Consistent marginals for a spin-½ chain of period two with XIZ, XXZ, ZZ and X terms

Each cell n ∈ ℤ has two spins ½, with Pauli matrices (Xₙ, Yₙ, Zₙ) and (X′ₙ, Y′ₙ, Z′ₙ), and

H = Σₙ [−X′ₙZ′ₙ₊₁ − 0.25 X′ₙXₙ₊₁Z′ₙ₊₁ − Z′ₙZₙ₊₁ + 2 Xₙ].

Bound the ground-state energy per cell, e, by requiring a cluster's density matrix to look translation invariant.

Gaps and percentages come from the printed, rounded numbers, unless stated otherwise.

On the consecutive sites 1′, 2, 2′, 3, 3′, 4 (written 1′…4), sharing each term equally among its copies gives

K = −(1/2) (X′₁Z′₂ + X′₂Z′₃) − (1/8) (X′₁X₂Z′₂ + X′₂X₃Z′₃) − (1/3) (Z′₁Z₂ + Z′₂Z₃ + Z′₃Z₄) + (2/3) (X₂ + X₃ + X₄),

whose translates add up to H. The lowest of the 64 levels of K is −2.7303. So e ≥ −2.7303 (bounds are verified and rounded outwards). Averaged over translations, the true state has the same reduced density matrix (marginal) on sites 1′…3 and on 2′…4, and minimizing ⟨K⟩ under that condition raises the bound to −2.7196. To see what matters, each row below requires one more operator to have the same mean on all its copies in the cluster. Each was picked for its gain and simplicity, from up to 13 tried at that step.

operator | copies' means in the previous optimal density matrix | e ≥ | part of the full gain so far | lost if only this row is dropped (from unrounded values)
Z′ₙZₙ₊₁ | 0.35, 0.35, 0.45 | −2.7271 | 30% | 21%
Xₙ | −0.916, −0.916, −0.927 | −2.7217 | 80% | 14%
Z′ₙX′ₙ₊₁ | 0.07, −0.45 | −2.7217 | 80% | under 0.1%
X′ₙZₙ₊₂ | 0.314, 0.249 | −2.7202 | 94% | 18%
X′ₙXₙ₊₁Z′ₙ₊₁ | −0.675, −0.725 | −2.7198 | 98% | 4%

The multipliers of these conditions add terms that cancel between translates. Rounded, they give the certificate

K′ = −0.5 X′₁Z′₂ − 0.5 X′₂Z′₃ − 0.11 X′₁X₂Z′₂ − 0.14 X′₂X₃Z′₃ − 0.545 Z′₁Z₂ − 0.495 Z′₂Z₃ + 0.04 Z′₃Z₄ + 1.125 X₂ + 0.875 X₃ + 0.06 X′₁Z₃ − 0.06 X′₂Z₄.

The multiplier of Z′ₙX′ₙ₊₁ rounds to zero. The lowest of the 64 levels of K′ is −2.72031. So e ≥ −2.7204. The last row's −2.7198 uses the multipliers before rounding, and the full −2.7196 uses all the conditions, in separate certificates.

Matrix-product states of bond dimension χ give e ≤ −2.665 (χ = 2) and −2.673 (χ = 4 to 32). The best product state found has −2.523, so the correlation energy is about 0.150. The table's three lower bounds impose no condition, equal means for the terms of H, and equal marginals. The gap from the third to −2.673 is given relative to the correlation energy.

best cluster tried of each length | states | no condition | terms of H | marginals | gap | time
1′, 2, 2′ | 8 | −2.913 | −2.913 | −2.913 | 160% | 0.3 s
1…2′ | 16 | −2.987 | −2.913 | −2.913 | 160% | 0.01 s
1′…3′ | 32 | −2.7217 | −2.7217 | −2.7217 | 32% | 0.02 s
1′…4 | 64 | −2.7303 | −2.7217 | −2.7196 | 31% | 0.06 s
1…4 | 128 | −2.784 | −2.7217 | −2.719 | 31% | 0.3 s
1…4′ | 256 | −2.789 | −2.7197 | −2.719 | 31% | 4 s

Hence −2.719 ≤ e ≤ −2.673. The lower bound comes from the marginals on sites 1…4, by a separate certificate that is not printed. On sites 1…4′, operators outside H close 1% of the gap left at −2.7197.

uncertified mean | optimum on 6 spins | on 8 | trial state
X′ₙZ′ₙ₊₁ | 0.676 | 0.673 | 0.612
X′ₙXₙ₊₁Z′ₙ₊₁ | −0.699 | −0.699 | −0.628
Z′ₙZₙ₊₁ | 0.364 | 0.362 | 0.376
Xₙ | −0.928 | −0.929 | −0.921
Z′ₙX′ₙ₊₁ | −0.001 | 0.000 | 0.461
X′ₙZₙ₊₂ | 0.299 | 0.290 | 0.275

With coefficient g on O = Xₙ, equal marginals within sites 1…4 and freshly optimized trial states with χ ≤ 16 give:

g | e ≥ | e ≤ | product state | gap | ⟨O⟩ at the optimum | in the trial state
0.5 | −1.4598 | −1.4525 | −1.3835 | 11% | −0.634 | −0.588
1 | −1.832 | −1.803 | −1.677 | 23% | −0.820 | −0.789
2 | −2.719 | −2.673 | −2.523 | 31% | −0.929 | −0.921
3 | −3.667 | −3.617 | −3.470 | 34% | −0.963 | −0.960
4 | −4.638 | −4.586 | −4.444 | 37% | −0.977 | −0.976